Orientation of trichloro(methyl)germane in 30 kV/cm and 600 GW/cm²

Treat trichloro(methyl)germane (SMILES [CH3][Ge]([Cl])([Cl])[Cl]) as a rigid symmetric top with B = 1.546 GHz. A static field of 30 kV/cm acts on its dipole of 2.79 D, and a nonresonant laser of 600 GW/cm², polarized along that field, acts on its polarizability anisotropy of −0.66 Å³ (B3LYP/def2-SVPD). The coupling is 0.5034 GHz per D·kV/cm and 0.3163 GHz per Å³·GW/cm². In units of B, rounded, with constants dropped and nuclear spin ignored,

H = J² − 27.3 cos θ + 81 cos²θ,

where θ is the angle between axis and field. The angular momentum J has projection M = 0 on the field and K = 1 on the axis. Bound the lowest energy E in this sector, and its ⟨cos θ⟩. All claims are about this model, not about experiment.

Bounds, including derived ones and the tabulated min U and max U, are rounded outwards (lower ones down, upper ones up). Slacks come from the printed numbers.

Put c = cos θ and write the state's θ dependence as (1 − c²)^(1/2)f(c). Then H takes f to −(1 − c²)f″ + 4cf′ + (2 − 27.3c + 81c²)f. Dropping the derivatives gives E ≥ −0.31, from c = 0.169. The field-free state f = 1 has ⟨c⟩ = 0 and ⟨c²⟩ = 0.2, so E ≤ 18.20.

For f = exp(∫W dc) the local energy is

U = 2 − 27.3c + 81c² + 4cW − (1 − c²)(W′ + W²),

and Barta's inequalities put E between its least and greatest values on [−1, 1]. The least is concave in W, so finding a good polynomial W is a convex problem.

W = 1.558 − 7.1c gives U ≈ 6.6726 + 1.0556c − 2.4826c² − 22.1236c³ + 50.41c⁴, with minima 6.556 at c = −0.14 and 6.545 at c = 0.36.

W = 1.52 − 6.93c − 0.54c² gives U = 6.6196 + 0.9272c + 2.2771c² − 31.7916c³ + 46.0917c⁴ + 7.4844c⁵ + 0.2916c⁶, with minima 6.578 at c = −0.07 and 6.577 at c = 0.39.

W = 1.5543 − 7.265c + 0.825c² − 2.94c³ gives U ≈ 6.84915 − 0.14882c + 0.56603c² + 3.49256c³ − 8.63401c⁴ − 16.27553c⁵ + 34.75523c⁶ − 4.851c⁷ + 8.6436c⁸, with minima 6.8439 at c = −0.33, 6.8422 at c = 0.09 and 6.8423 at c = 0.48.

In the table, Ritz's upper bound uses a polynomial f of one degree more than W. Degree 25 gives E ≤ 6.88389380, which is 11.3 below the field-free state's energy. Slack is the distance from min U up to that bound, relative to 11.3. The moments are those of the dual optimum, an uncertified distribution on the lowest points of U.

degree of W | min U | slack | max U | Ritz | ⟨c⟩ | ⟨c²⟩ | time
0 | −0.4 | 64% | 111 | 12.9 | 0.160 | 0.026 | 20 ms
1 | 6.54 | 3.0% | 76 | 9.2 | 0.178 | 0.084 | 50 ms
2 | 6.57 | 2.8% | 79 | 7.50 | 0.176 | 0.084 | 60 ms
3 | 6.842 | 0.37% | 60 | 7.22 | 0.177 | 0.085 | 90 ms
5 | 6.8761 | 0.069% | 49 | 6.907 | 0.177 | 0.085 | 100 ms
7 | 6.8820 | 0.017% | 41 | 6.88456 | 0.176 | 0.085 | 200 ms
10 | 6.88355 | 0.0030% | 44 | 6.88389401 | 0.176 | 0.085 | 500 ms

The state of degree 25 has ⟨c⟩ = 0.176 and ⟨c²⟩ = 0.085. Altogether 6.88355 ≤ E ≤ 6.88389380, or about 10.64 GHz for trichloro(methyl)germane. Barta's lower bound is closer than Ritz's upper one at degree 1, 2, 3 and 5. The constant W = 27.3/4 would make U flat, and the bound exact, if the cos²θ coupling were W² ≈ 46.6 in place of −81.

E is concave in the coupling x = 27.3 of cos θ, with slope −⟨cos θ⟩. Lower bounds on either side (each from its own W), with the Ritz bound at x (rounded up), therefore enclose the slope. W of degree 0 gives E ≥ 1 at x = −2.7 and E ≥ −8 at 57.3, so (1 − 7)/30 ≤ ⟨cos θ⟩ ≤ (7 + 8)/30, or −0.20 ≤ ⟨cos θ⟩ ≤ 0.50. W of degree 1 gives E ≥ 7.9 at x = 17.3 and E ≥ 4.4 at 37.3, so (7.9 − 6.9)/10 ≤ ⟨cos θ⟩ ≤ (6.9 − 4.4)/10, or 0.10 ≤ ⟨cos θ⟩ ≤ 0.25. W of degree 10 gives E ≥ 6.9361 at x = 27 and E ≥ 6.8303 at 27.6, so (6.9361 − 6.8839)/0.3 ≤ ⟨cos θ⟩ ≤ (6.8839 − 6.8303)/0.3, or 0.1740 ≤ ⟨cos θ⟩ ≤ 0.1787. The mean dipole of trichloro(methyl)germane along the field is between 0.485 and 0.499 D.

Gaps and ratios use the printed bounds unless stated. Intermediate decimals and uncertified values are each rounded from full precision. The final lower bound is the table's at degree 10.